A vacancy with 21 nuclei, in a field

An electron spin 1/2 has H = 600 Sᶻ + Σ A S·I (model values, MHz) with 6 × ¹⁴N (I = 1, A = 40), 6 × ¹¹B (I = 3/2, A = 30), 3 × ¹¹B (I = 3/2, A = 10) and 6 × ¹⁴N (I = 1, A = 2). Bound the lowest energy E at M = Sᶻ + Σ Iᶻ = −18, 0 and 18.

Bounds are rounded outwards (lower ones down, upper ones up), and the pieces' minima and the coefficients in Hψ/ψ are rounded down. Gains and percentages come from the printed bounds.

A star of bonds has no sign problem, so by Perron–Frobenius each group's total spin K is maximal in the lowest state, K = (6, 9, 9/2, 6). Give each a piece A S·K + βSᶻ − μm, with m = Sᶻ + Kᶻ. These sum to H − μM if Σβ = 600 + 3μ, and then E ≥ μM + the sum of their minima. Their lower Breit–Rabi levels are −A/4 − μm − ½√(A²(K+½)² + 2Aβm + β²), or AK/2 ± β/2 − μm in the stretched states m = ±(K+½). With μ = 0, β = (296, 218, 71, 15) gives E ≥ −277.141 − 252.413 − 59.992 − 13.954 = −603.5 at every M.

Barta's bound is E ≥ min Hψ/ψ for any ψ > 0, with the off-diagonal elements made negative. View a group as 2K qubits with n up, and take ψ = Π zⁿ. To the diagonal energy, flip-flops add −Σ|A|z(2K − n)/2 with the electron up, and −Σ|A|n/(2z) with it down.

M = −18. The basis state Sᶻ = −1/2, Kᶻ = (2, −9, −9/2, −6) gives E ≤ −(600 + 40×2 − 30×9 − 10×9/2 − 2×6)/2 = −176.5. With μ = −17.5 the minima are:
  A = 40, β = 222, at m = −5/2: −10 − 43.75 − ½√(260² − 44400 + 222²) ≥ −188.365
  A = 30, β = 285.5, at m = −11/2: −7.5 − 96.25 − ½√(285² − 94215 + 285.5²) ≥ −234.632
  A = 10, β = 45, at m = −4: −2.5 − 70 − ½√(50² − 3600 + 45²) ≥ −87.707
  A = 2, β = −5, at m = −11/2: −0.5 − 96.25 − ½√(13² + 110 + 5²) ≥ −105.468
So E ≥ −188.365 − 234.632 − 87.707 − 105.468 + 315 = −301.172. With z = (0.912, 0.557, 0.135, 0.0244), Hψ/ψ is at least:
  electron up, Σn = 7: −359.138 + 38.24n₁ + 23.355n₂ + 5.675n₃ + 1.024n₄, least at (0, 0, 0, 7): −351.97
  electron down, Σn = 8: −16.5 − 41.93n₁ − 41.93n₂ − 42.038n₃ − 41.984n₄, least at (0, 0, 8, 0): −352.804
So E ≥ −352.804 by Barta. Diagonalizing 285 states certifies [−285.706, −285.705], with ⟨Kᶻ⟩ ≈ (−2.07, −5.34, −4.33, −5.99).

M = 0. The basis state Sᶻ = −1/2, Kᶻ = (6, 5, −9/2, −6) gives E ≤ −(600 + 40×6 + 30×5 − 10×9/2 − 2×6)/2 = −466.5. With μ = −8.8 the minima are:
  A = 40, β = 174, at m = 9/2: −10 + 39.6 − ½√(260² + 62640 + 174²) ≥ −170.723
  A = 30, β = 299.6, at m = 11/2: −7.5 + 48.4 − ½√(285² + 98868 + 299.6²) ≥ −218.837
  A = 10, β = 95, at m = −4: −2.5 − 35.2 − ½√(50² − 7600 + 95²) ≥ −69.025
  A = 2, β = 5, at m = −13/2 (stretched): 6 − 2.5 − 57.2 ≥ −53.700
So E ≥ −170.723 − 218.837 − 69.025 − 53.700 = −512.285. With z = (1.87, 1.87, 1, 1), Hψ/ψ is at least:
  electron up, Σn = 25: −994.2 + 57.4n₁ + 43.05n₂ + 10n₃ + 2n₄, least at (0, 4, 9, 12): −708
  electron down, Σn = 26: −16.5 − 30.696n₁ − 23.022n₂ − 10n₃ − 2n₄, least at (12, 14, 0, 0): −707.16
So E ≥ −708 by Barta. Diagonalizing 2972 states certifies [−501.217, −501.216], with ⟨Kᶻ⟩ ≈ (4.71, 5.85, −4.12, −5.99).

M = 18. The basis state Sᶻ = −1/2, Kᶻ = (6, 9, 9/2, −1) gives E ≤ −(600 + 40×6 + 30×9 + 10×9/2 − 2×1)/2 = −576.5. With μ = −1 the minima are:
  A = 40, β = 280, at m = 11/2: −10 + 5.5 − ½√(260² + 123200 + 280²) ≥ −263.923
  A = 30, β = 203, at m = 17/2: −7.5 + 8.5 − ½√(285² + 103530 + 203²) ≥ −236.679
  A = 10, β = 67, at m = 4: −2.5 + 4 − ½√(50² + 5360 + 67²) ≥ −54.064
  A = 2, β = 47, at m = −1/2: −0.5 − 0.5 − ½√(13² − 94 + 47²) ≥ −24.896
So E ≥ −263.923 − 236.679 − 54.064 − 24.896 − 18 = −597.562. With z = (6.67, 9.22, 29.7, 152), Hψ/ψ is at least:
  electron up, Σn = 43: −7234.2 + 153.4n₁ + 153.3n₂ + 153.5n₃ + 153n₄, least at (12, 18, 1, 12): −644.5
  electron down, Σn = 44: −16.5 − 22.999n₁ − 16.627n₂ − 5.169n₃ − 1.007n₄, least at (12, 18, 9, 5): −643.33
So E ≥ −644.5 by Barta. Diagonalizing 285 states certifies [−584.5088, −584.5087], with ⟨Kᶻ⟩ ≈ (5.99, 8.99, 4.50, −0.99).

Each bound's distance from the upper end of E's enclosure, relative to that end's gain below the basis state. The last two bounds optimize a log ψ that is quadratic in the n's:
M | gain | pieces | Barta | quadratic, lower | quadratic, upper
−18 | 109.205 | 14% | 61% | −285.804 (0.091%) | −285.705 (<0.01%)
0 | 34.716 | 32% | 596% | −504.97 (11%) | −501.203 (0.037%)
18 | 8.0087 | 163% | 749% | −589.16 (58%) | −584.5082 (<0.01%)